Free energy of the spin-½ XXZ model on the star (3.12.12) lattice at T = 4

The infinite star (3.12.12) lattice has sites A to F in each cell (x,y). The bonds are A–B, A–C, A–F(0,−1), B–C, B–E(−1,0), C–D, D–E, D–F, E–F and their translates, where a bare letter means cell 0. Each site has Pauli matrices X, Y, Z, and H is the sum of XᵢXⱼ + YᵢYⱼ + (1/2) ZᵢZⱼ over bonds. Bound f = −T ln tr e^(−H/T) per site.

Bounds are rounded outwards (lower ones down, upper ones up). Gaps and their scale Δ come from the printed numbers, and Δ is rounded up.

Cover the lattice with copies of a tile of N sites. The product of their Gibbs states gives Nf ≤ −T ln tr e^(−H_tile/T) + ⟨cut bonds⟩ (Gibbs–Bogoliubov). For a lower bound, put bonds related by H's symmetries in one class, and divide each coupling in the tile by the share of its class that the tiles keep. H is then the mean of that tiling's symmetric images, and as f is concave in H, Nf is at least the scaled tile's free energy.

The tile 1 = A, 2 = B, 3 = C, 4 = D, 5 = E, 6 = F has the trace e^(15/8) + 4e^(1.47) + 2e^(1.47) + e^(1.40) + 2e^(1.32) + … ≈ 100.51, and the cut bonds average zero, so f ≤ −3.0735. Scaling 3–4 by 3 makes the trace e^(25/8) + 4e^(2.51) + 2e^(19/8) + e^(2.11) + e^(2.00) + … ≈ 181.5, so f ≥ −3.4676.

These are the bounds from the most compact tiles found, with times that leave out that search.
N | bonds kept | f ≥ | f ≤ | time
6 | 7 of 9 | −3.4676 | −3.0735 | 0.03 s
12 | 15 of 18 | −3.3205 | −3.0968 | 2 s

Now order the sites by y, then x, then letter. Give each a shield, a few earlier sites, and let h be its bonds to earlier sites. By strong subadditivity, f is at least the mean over sites of ⟨h⟩ − T[S(site and shield) − S(shield)]. Each term alone is at least −T ln λmax(R), where R is e^(−h/T) traced over the site.
A has the earlier neighbour F(0,−1), and R = 2.160. Its shield then grows by E(−1,0), F(1,−1), F(−1,0), F(2,−1).
B has the earlier neighbours A, E(−1,0), and R has eigenvalues 2.000, 2.371 (×2), 2.568. Its shield then grows by F(1,−1), F(−1,0), F(2,−1).
C has the earlier neighbours B, A, and R has eigenvalues 2.000, 2.371 (×2), 2.568. Its shield then grows by F(1,−1), F(−1,0), F(2,−1).
D has the earlier neighbour C, and R = 2.160. Its shield then grows by F(1,−1), F(−1,0), F(2,−1), F(−2,0).
E has the earlier neighbour D, and R = 2.160. Its shield then grows by F(1,−1), F(2,−1), F(−1,0), F(3,−1).
F has the earlier neighbours E, D, and R has eigenvalues 2.000, 2.371 (×2), 2.568. Its shield then grows by F(−1,0), F(2,−1), F(−2,0).
So −(2/3) ln(2.160 × 2.568 × 2.568 × 2.160 × 2.160 × 2.568) gives f ≥ −3.43. The Markov entropy decomposition instead minimizes that mean over density matrices that agree wherever their images under H's symmetries overlap, with shields grown to k sites. Its gap to the best tiling's f ≤ −3.0968 is given relative to Δ = 0.407, the most that the best lower bound lets f lie below −T ln 2.
k | unknown averages | f ≥ | gap/Δ | time
1 | 6 | −3.1980 | 25% | 0.2 s
2 | 12 | −3.1801 | 20% | 0.2 s
3 | 94 | −3.1801 | 20% | 0.5 s
4 | 320 | −3.1791 | 20% | 1 s
5 | 1429 | −3.1791 | 20% | 7 s

These are some uncertified averages in the density matrices that attain those bounds, with a dash where none of them holds the sites.
average | k = 1 | k = 2 | k = 5
⟨XX⟩ on A, B | −0.208 | −0.199 | −0.199
⟨ZZ⟩ on A, B | −0.148 | −0.143 | −0.142
⟨XX⟩ on A, F(0,−1) | −0.276 | −0.271 | −0.270
⟨ZZ⟩ on A, F(0,−1) | −0.185 | −0.181 | −0.180
⟨XX⟩ on A, E(−1,0) | 0.393 | 0.046 | 0.045
⟨XX⟩ on F(0,−1), E(−1,0) | – | −0.012 | −0.012
⟨XX⟩ on D, F(1,−1) | – | 0.006 | 0.002
⟨XX⟩ on C, F(1,−1) | – | −0.017 | −0.001

For comparison, the high-temperature series −T ln 2 − (27/16)T⁻¹ − (1/24)T⁻² + (835/384)T⁻³ is no bound. It is set beside the bounds on f here.
T | k = 3 ≥ | tiles ≤ | series
16 | −11.196 | −11.177 | −11.195
8 | −5.755 | −5.716 | −5.753
4 | −3.181 | −3.096 | −3.163
2 | −2.133 | −1.938 | −1.969
1 | −1.887 | −1.488 | −0.248